Checking a proposed bound for an Ising–XXZ model on a square with a triangular roof

Each site has a spin ½ with Pauli matrices X, Y, Z, and a string is a product of these. A bound on the lowest eigenvalue E₀ is claimed by adding the numbered lines. Is the proof sound, and is the claim true?
  (a) H = Z₁Z₂ + Z₁Z₄ + Z₁Z₅ + Z₂Z₃ + Z₂Z₅ + Z₃Z₄ + 2X₂X₅ + 2Y₂Y₅ + 2X₁X₄ + 2Y₁Y₄
    (1) Z₁Z₂ + Z₁Z₅ + Z₂Z₅ ≥ −1, as the strings commute, and their product keeps the three terms from all being negative
    (2) Z₂Z₃ + 2X₂X₅ ≥ −√5, as these anticommute
    (3) 2X₁X₄ ≥ −2
    (4) Z₁Z₄ ≥ −1
    (5) Z₃Z₄ + 2Y₁Y₄ ≥ −√5, as these anticommute
    (6) 2Y₂Y₅ ≥ −2
    Claim: E₀ ≥ −6 − 2√5
  (b) H = −3Z₁Z₂ − 3Z₁Z₄ − 3Z₁Z₅ − 3Z₂Z₃ − 3Z₂Z₅ − 3Z₃Z₄ + X₁X₂ + Y₁Y₂ + X₃X₄ + Y₃Y₄
    (1) −3Z₃Z₄ + X₃X₄ + Y₃Y₄ ≥ −3, as one term is frustrated
    (2) −3Z₁Z₂ + X₁X₂ + Y₁Y₂ ≥ −3, as one term is frustrated
    (3) −Z₂Z₃ ≥ −1
    (4) −3Z₁Z₄ ≥ −3
    (5) −3Z₁Z₅ ≥ −3
    (6) −3Z₂Z₅ ≥ −3
    Claim: E₀ ≥ −16
  (c) H = Z₁Z₂ + Z₁Z₄ + Z₁Z₅ + Z₂Z₃ + Z₂Z₅ − Z₃Z₄ + 2X₁X₂ + 2Y₁Y₂ + 2X₃X₄ + 2Y₃Y₄
    (1) −Z₃Z₄ + 2X₃X₄ + 2Y₃Y₄ ≥ −3, as one term is frustrated
    (2) Z₁Z₂ + Z₁Z₅ + Z₂Z₅ ≥ −1, as one term is frustrated
    (3) 2X₁X₂ + 2Y₁Y₂ + Z₂Z₃ ≥ −3, as these anticommute
    (4) Z₁Z₄ ≥ −1
    Claim: E₀ ≥ −8

Proved bounds are rounded outwards (lower ones down, upper ones up). Percentages come from the rounded numbers as printed.

(a) Line by line:
(1) (Z₁Z₂)(Z₁Z₅) = Z₂Z₅, so when the first two terms are negative the third is positive. The cheapest term to give up leaves −1.
(2) (Z₂Z₃ + 2X₂X₅)² = 5, so the minimum is −√5.
(3) (2X₁X₄)² = 4, so the minimum is −2.
(4) (Z₁Z₄)² = 1, so the minimum is −1.
(5) (Z₃Z₄ + 2Y₁Y₄)² = 5, so the minimum is −√5.
(6) (2Y₂Y₅)² = 4, so the minimum is −2.
The left sides add up to H. So the proof is sound, and E₀ ≥ −6 − 2√5 ≥ −10.4722.

For an upper bound, take these blocks side by side (unnormalized, with Z = 1 on ↑):
  3|↑↓↓⟩ − 4|↓↓↑⟩ on sites 1, 3 and 4, with ⟨Z₁⟩ = ⟨Z₃Z₄⟩ = −7/25, ⟨Z₃⟩ = ⟨Z₁Z₄⟩ = −1, ⟨X₁X₄⟩ = ⟨Y₁Y₄⟩ = −24/25
  4|↑↓⟩ − 3|↓↑⟩ on sites 2 and 5, with ⟨Z₂⟩ = 7/25, ⟨Z₅⟩ = −7/25, ⟨X₂X₅⟩ = ⟨Y₂Y₅⟩ = −24/25, ⟨Z₂Z₅⟩ = −1
A term's mean is the product of its parts' means in the blocks. This gives ⟨H⟩ = (−7/25)·(7/25) − 1 + (−7/25)·(−7/25) + (7/25)·(−1) − 1 − 7/25 + 2·(−24/25) + 2·(−24/25) + 2·(−24/25) + 2·(−24/25) = −10.24.

Hence −10.4722 ≤ E₀ ≤ −10.24, a gap of 2.3% of the trial energy's depth below the spectrum's mean (at 0). Numerically (uncertified) E₀ ≈ −10.2462, so the lower bound has 97% of the slack.

(b) Line by line:
(1) (−Z₃Z₄)(X₃X₄) = Y₃Y₄, so when the first two terms are negative the third is positive. The cheapest term to give up leaves −3.
(2) (−Z₁Z₂)(X₁X₂) = Y₁Y₂, so when the first two terms are negative the third is positive. The cheapest term to give up leaves −3.
(3) (−Z₂Z₃)² = 1, so the minimum is −1.
(4) (−3Z₁Z₄)² = 9, so the minimum is −3.
(5) (−3Z₁Z₅)² = 9, so the minimum is −3.
(6) (−3Z₂Z₅)² = 9, so the minimum is −3.
The left sides add up to H − (−2Z₂Z₃), not to H. With the missing term bounded by its size, the argument proves only E₀ ≥ −3 − 3 − 1 − 3 − 3 − 3 − 2 = −18, against the claimed −16.

For an upper bound, take the uniform mixture with Z₁Z₂ = Z₁Z₄ = Z₃Z₄ = Z₂Z₅ = 1. Only products of the fixed strings have nonzero means, so ⟨Z₁Z₅⟩ = ⟨Z₂Z₃⟩ = 1, ⟨X₁X₂⟩ = ⟨Y₁Y₂⟩ = ⟨X₃X₄⟩ = ⟨Y₃Y₄⟩ = 0. This gives ⟨H⟩ = −3 − 3 − 3 − 3 − 3 − 3 = −18. That is below the claimed bound, so the claim is false. The bounds meet, so E₀ = −18.

(c) Line by line:
(1) (−Z₃Z₄)(X₃X₄) = Y₃Y₄, so when the first two terms are negative the third is positive. The cheapest term to give up leaves −3.
(2) (Z₁Z₂)(Z₁Z₅) = Z₂Z₅, so when the first two terms are negative the third is positive. The cheapest term to give up leaves −1.
(3) X₁X₂ and Y₁Y₂ commute, and leave the cross term 2(2X₁X₂)(2Y₁Y₂) = −8Z₁Z₂. The square is 9 − 8Z₁Z₂, so the minimum is −√17, not −3.
(4) (Z₁Z₄)² = 1, so the minimum is −1.
The left sides add up to H. With line (3) corrected, the argument proves only E₀ ≥ −3 − 1 − √17 − 1 = −5 − √17 ≥ −9.1232, against the claimed −8.

For an upper bound, start from the uniform mixture with X₁X₂ = Y₁Y₂ = X₃X₄ = Y₃Y₄ = −1. With c = cos θ and s = sin θ, U = exp(iθG/2) has U†PU = cP + i·sPG if P anticommutes with G. Apply U for
  G = Z₁Y₃X₄, c₁ = 24/25, s₁ = −7/25
Only products of the fixed strings have nonzero means in the starting state, so ⟨Z₁Z₂⟩ = ⟨Z₃Z₄⟩ = −1, ⟨Z₁Z₄⟩ = ⟨Z₂Z₃⟩ = s₁ = −7/25, ⟨Z₁Z₅⟩ = ⟨Z₂Z₅⟩ = 0, ⟨X₁X₂⟩ = ⟨Y₁Y₂⟩ = ⟨X₃X₄⟩ = ⟨Y₃Y₄⟩ = −c₁ = −24/25. This gives ⟨H⟩ = −1 − 7/25 − 7/25 + 1 + 2·(−24/25) + 2·(−24/25) + 2·(−24/25) + 2·(−24/25) = −8.24. That is below the claimed bound, so the claim is false.

Hence −9.1232 ≤ E₀ ≤ −8.24, a gap of 11% of the trial energy's depth below the spectrum's mean (at 0). Numerically E₀ ≈ −8.2462, so the lower bound has over 99% of the slack.